Weighted cluster bounds for the periodic Anderson model on the square lattice with diagonal bonds at n = 2

Spin-½ electrons move on an infinite two-dimensional lattice. Each site i also has a second orbital, labelled i′. The bond vectors, in the lattice basis, are of two types:
  α (sides): (1,0), (0,1), with t = 1
  β (diagonals): (1,1), (1,−1), with t = 0.25
Each site has eight bonds.

  H = −Σ_bonds t T_ij + Σ_sites [U₂ d_i′ + ε′ n_i′ − v T_ii′],

with T_ij = Σ_σ (c†_iσ c_jσ + h.c.), n_i = n_i↑ + n_i↓ and d_i = n_i↑ n_i↓. Here U₂ = 4, ε′ = −1 and v = 2. There are n = 2 electrons per site, and e is the ground-state energy per site. How well do clusters of 2 to 4 sites, and stars, bound e from below?

Bounds are rounded outwards (lower ones down, upper ones up), and levels are rounded down unless marked “about”. Unless stated otherwise, gaps and percentages come from the printed numbers.

Single bonds. Sharing each site's terms equally among its bonds writes H as a sum of two-site operators h.
  α, 2 per cell: h = −T_12 − 0.25(T_11′ + T_22′) + 0.5(d_1′ + d_2′) − 0.125(n_1′ + n_2′). With N = 0 to 8 electrons the lowest levels are 0, −0.5625 − 0.0625√65 ≥ −1.0664, −2.1320, −2.2994, −2.3757, −2.0757, −1.6732, −0.1875 − 0.0625√41 ≥ −0.5877 and 0.5.
  β, 2 per cell: h = −0.25(T_11′ + T_12 + T_22′) + 0.5(d_1′ + d_2′) − 0.125(n_1′ + n_2′). The levels are 0, −0.1875 − 0.0625√17 ≥ −0.4452, −0.8711, −1.0764, −1.1727, −0.9597, −0.6013, 0.1875 − 0.0625√17 ≥ −0.0702 and 0.5.
The minima add, so e ≥ 2 × (−2.3757) + 2 × (−1.1727) = −7.0968.

Stars. Give each site its own terms, with μ = 0.5, and half of each of its bonds. Its neighbours then enter through a single orbital 2, with hopping ½√(Σt²).
  Σt² = 4 × 1² + 4 × 0.25², so h = −√1.0625 T_12 − 2 T_11′ + 4 d_1′ − 1.5 n_1′ − 0.5 n_1, with lowest levels 0, −3.1940, −5.6981, −5.7584, −5.6495, −3.5626 and 0 for N = 0 to 6.
So e ≥ −5.7584 + 0.5 × 2 = −4.7584.

Upper bounds come from trial states. Uncorrelated sites, filled at random so as to minimize just the on-site terms, have energy about −4.1970. A Hartree–Fock state with no appreciable local spins and about equal densities on all sites gives e ≤ −4.5213. Separate strips holding 5/8 of the bonds, in matrix-product states of bond dimension 120, give e ≤ −4.5509. A gap is the distance from a lower bound to −4.5509, relative to the energy −4.1970 + 4.5509 = 0.3539 gained over the uncorrelated sites.

Anderson's clusters. Averaging a ground state over the lattice's symmetries keeps its energy and gives equivalent terms equal means. So if a cluster operator h has the same total coefficient, for each type of term, as one cell of H − μ Σ (n_i + n_i′), then e − 2μ = ⟨h⟩, which is at least the lowest level λ of h over all sectors of particle number and Sᶻ. Each bound has its own best μ, and a cluster's means refer to a mixture of the lowest states of h with the right density. The table gives the lower bound on e when each total is shared equally, and when the shares are optimized. Sites are named by position, so 10 is the site at (1,0).
row | sites | shape | bonds | largest sector | equal weights | optimized | gap | seconds
(a) | 00 01 10 | triangle | 2α 1β | 400 | −5.5465 | −5.4400 | 251% | 0.3
(b) | 00 01 10 11 | complete graph | 4α 2β | 4900 | −5.0743 | −5.0743 | 148% | 1
No row reaches the star bound.

Number the sites as listed, from 1. Row (a) has bonds α 12 13, β 23. In its certificate, at μ = 0.18, h is the sum over rows of the coefficient times the average of the operators.
operators | equal share | mean at equal shares (uncertified) | optimized coefficient, rounded
T_ii′, total −2:
  T_11′ | 1/3 | 1.23 | −1.41
  T_22′, T_33′ | 2/3 | 1.53 | −0.59
d_i′, total 4:
  d_1′ | 1/3 | 0.12 | 2.79
  d_2′, d_3′ | 2/3 | 0.15 | 1.21
n_i′, total −1.18:
  n_1′ | 1/3 | 0.97 | −0.93
  n_2′, n_3′ | 2/3 | 0.97 | −0.25
n_i, total −0.18:
  n_1 | 1/3 | 0.99 | 0.03
  n_2, n_3 | 2/3 | 1.05 | −0.21
The terms that leave no choice add −2(T_12 + T_13)/2 − 0.5 T_23.
With 0, 1, 2, … electrons the lowest levels are about 0.00, −2.42, −4.68, −5.31, −5.58, −5.793, −5.800, −5.49, −5.01, −4.32, −3.59, −1.50, 1.28. The proved minimum gives e ≥ −5.8000 + 0.18 × 2 = −5.4400. Equal weights let ⟨T_22′⟩ exceed ⟨T_11′⟩ by 0.30, and the optimum brings both to about 1.48.

Reweighting (a) gains 0.1065, or 11% of its gap at equal weights. By the unrounded bounds of separate runs, reweighting only T_ii′ gives 64% of that gain, only n_i′ with n_i gives 2% and only d_i′ gives 2%. Reweighting all but T_ii′ gives 7%, all but n_i′ with n_i gives 79% and all but d_i′ gives 67%.

The gap 0.8891 of (a) splits among the terms of H by the difference of their uncertified means:
term | coefficient per site | mean in the bound | in the best trial state | part of the gap
T_ii′ | −2 | 1.4757 | 1.7662 | −0.581
T_ij on α bonds | −2 | 0.8525 | 0.3194 | 1.066
T_ij on β bonds | −0.5 | 0.8124 | 0.0286 | 0.392
d_i′ | 4 | 0.1517 | 0.1291 | −0.090
n_i′ | −1 | 0.9843 | 0.8821 | 0.102

Result: −4.7584 ≤ e ≤ −4.5509, a gap of 59%. The lower bound comes from the stars, as worked above. The best mean-field energy found, −4.5213, is too high by 0.0296 to 0.2371.